Bounds on the magnetization curve of the spin-1/2 Heisenberg antiferromagnet on the simplex-decorated square-octagon lattice, J = (1, 1, 1/2, 1/3)

Spins 1/2 sit on the infinite square-octagon lattice with every site replaced by a fully connected group of sites, one for each of its bonds. Its 2D cell has twelve sites (A1 to A4, B1 to B8), and A4(0,−1) is A4 shifted by (0,−1) cells. Each cell's 18 bonds form four symmetry classes:
class 1, J₁ = 1: A1–B1, A1–B3, A2–B2, A2–B4, A3–B6, A3–B8, A4–B5, A4–B7 (making three-site paths)
class 2, J₂ = 1: B1–B3, B2–B4, B5–B7, B6–B8 (making dimers)
class 3, J₃ = 1/2: B1–B2, B3–B6, B4–B5, B7–B8 (making dimers)
class 4, J₄ = 1/3: A1–A4(0,−1), A2–A3(1,0) (making dimers)
H = Σ J Sᵢ·Sⱼ − h Σ Sᶻᵢ counts each bond once, with ħ = 1. Bound the ground-state energy per site e at every h ≥ 0, and the field h* at which all spins become polarized.

Decimal bounds and ranges are rounded outwards (lower ends down, upper ends up). Gaps and the trial energy's size come from the rounded bounds.

Let c₁, c₂, c₃, c₄ be the mean of ⟨S·S⟩ over each class, and m that of ⟨Sᶻ⟩, which by site letter is m = (1/3)m(A) + (2/3)m(B). Then e = (2/3)c₁ + (1/3)c₂ + (1/6)c₃ + (1/18)c₄ − hm. A piece with total spin T has Tᶻ ≤ T, so any rising line under its levels, plotted against T, is an operator inequality in Tᶻ. Averaged over the piece's symmetry copies, it holds for these means in any state. S₁, S₂, … are a piece's spins as listed, and a sum of spins shares its letter with its quantum number.

The bond A1–B1 has levels −3/4, 1/4 at T = 0, 1, so c₁ ≥ max[−3/4, m(A) + m(B) − 3/4].
The bond B1–B3 likewise gives c₂ ≥ max[−3/4, 2m(B) − 3/4].
The bond B1–B2 likewise gives c₃ ≥ max[−3/4, 2m(B) − 3/4].
The bond A1–A4(0,−1) likewise gives c₄ ≥ max[−3/4, 2m(A) − 3/4].
(a) On the triangle {A1, B1, B3}, T = S₁+S₂+S₃ gives S₁·S₂ + S₁·S₃ + S₂·S₃ = (1/2)T(T+1) − 9/8. Its lowest level for each T is −3/4, 3/4 at T = 1/2, 3/2, and Tᶻ averages to m(A) + 2m(B). So
  2c₁ + c₂ ≥ max[−3/4, (3/2)m(A) + 3m(B) − 3/2].

Minimizing e under these, with c₁ ≤ 1/4, c₂ ≤ 1/4, c₃ ≤ 1/4, c₄ ≤ 1/4, |m(A)| ≤ 1/2 and |m(B)| ≤ 1/2, gives a broken line:
h | optimal c₁, c₂, c₃, c₄ | optimal m(A), m(B) | e ≥
0 to 1/3 | 0, −3/4, −3/4, −3/4 | 0, 0 | −5/12
1/3 to 2 | 0, −3/4, −3/4, 1/4 | 1/2, 0 | −13/36 − (1/6)h
above 2 | 1/4, 1/4, 1/4, 1/4 | 1/2, 1/2 | 11/36 − (1/2)h
As e is concave in h, and its slope is at least −1/2, only the corners need proof, each by a positive combination of the inequalities:
  h = 0: e = (1/6)c₃ + (1/18)c₄ + (1/3)(2c₁ + c₂) ≥ −1/8 − 1/24 − 1/4 = −5/12
  h = 1/3: e = (1/18)c₃ + (1/9)(c₃ − 2m(B)) + (1/18)(c₄ − 2m(A)) + (1/3)(2c₁ + c₂) ≥ −1/24 − 1/12 − 1/24 − 1/4 = −5/12
  h = 2: e = (1/18)(−m(A)) + (1/6)(c₃ − 2m(B)) + (1/18)(c₄ − 2m(A)) + (1/6)(4c₁ + 2c₂ − 3m(A) − 6m(B)) ≥ −1/36 − 1/8 − 1/24 − 1/2 = −25/36

Trial states give upper bounds. In the cone state the spins have azimuth 0° at A1, 60° at A2, 180° at A3, 240° at A4, 120° at B1, 300° at B2, 240° at B3, 180° at B4, 0° at B5, 60° at B6, 120° at B7, 300° at B8, advancing by 60° and 60° per cell along the axes, and one polar angle θ. So e ≤ −(13/72) sin²θ + (11/36) cos²θ − (1/2)h cos θ, which is least at cos θ = (18/35)h, up to 1.
State 1 has each class-2 bond at its lowest level with T = Tᶻ = 0, and the other spins up: c₁ = 0, c₂ = −3/4, c₃ = 0, c₄ = 1/4 and m = 1/6, so e ≤ −17/72 − (1/6)h.
State 2 has all spins up: c₁ = 1/4, c₂ = 1/4, c₃ = 1/4, c₄ = 1/4 and m = 1/2, so e ≤ 11/36 − (1/2)h.

The pieces are added one at a time below. Gaps are relative to 0.236, the size of the trial energy at h = 0. The last column is what the inequalities allow once e is at most the trial energy, before that is rounded.
h | e ≥ from bonds | with (a) | e ≤ | gap | m over its saturated value
0 | −0.917 | −0.417 | −0.236 (state 1) | 77% | ≤ 0.46
0.5 | −0.917 | −0.445 | −0.319 (state 1) | 53% | ≤ 0.50
1 | −0.917 | −0.528 | −0.402 (state 1) | 53% | ≤ 0.59
1.5 | −0.917 | −0.612 | −0.486 (state 1) | 53% | 0.11 to 0.84

Above h = 2 the lower bound equals the polarized state's energy, so h* ≤ 2. The cone is lower than that state up to h = 35/18. Small tilts εu, with u = 0, 0, 0, 0, 1, −1, −1, 1, −1, 1, 1, −1 on A1, A2, A3, A4, B1, B2, B3, B4, B5, B6, B7, B8, do better. As Σ(uᵢ − uⱼ)² is 8, 16, 16 and 0 by class, they change a cell's energy by ε²/2 times hΣSᵢuᵢ² − ΣJSᵢSⱼ(uᵢ − uⱼ)² = 4h − 8, which is negative for h < 2. So h* = 2 exactly.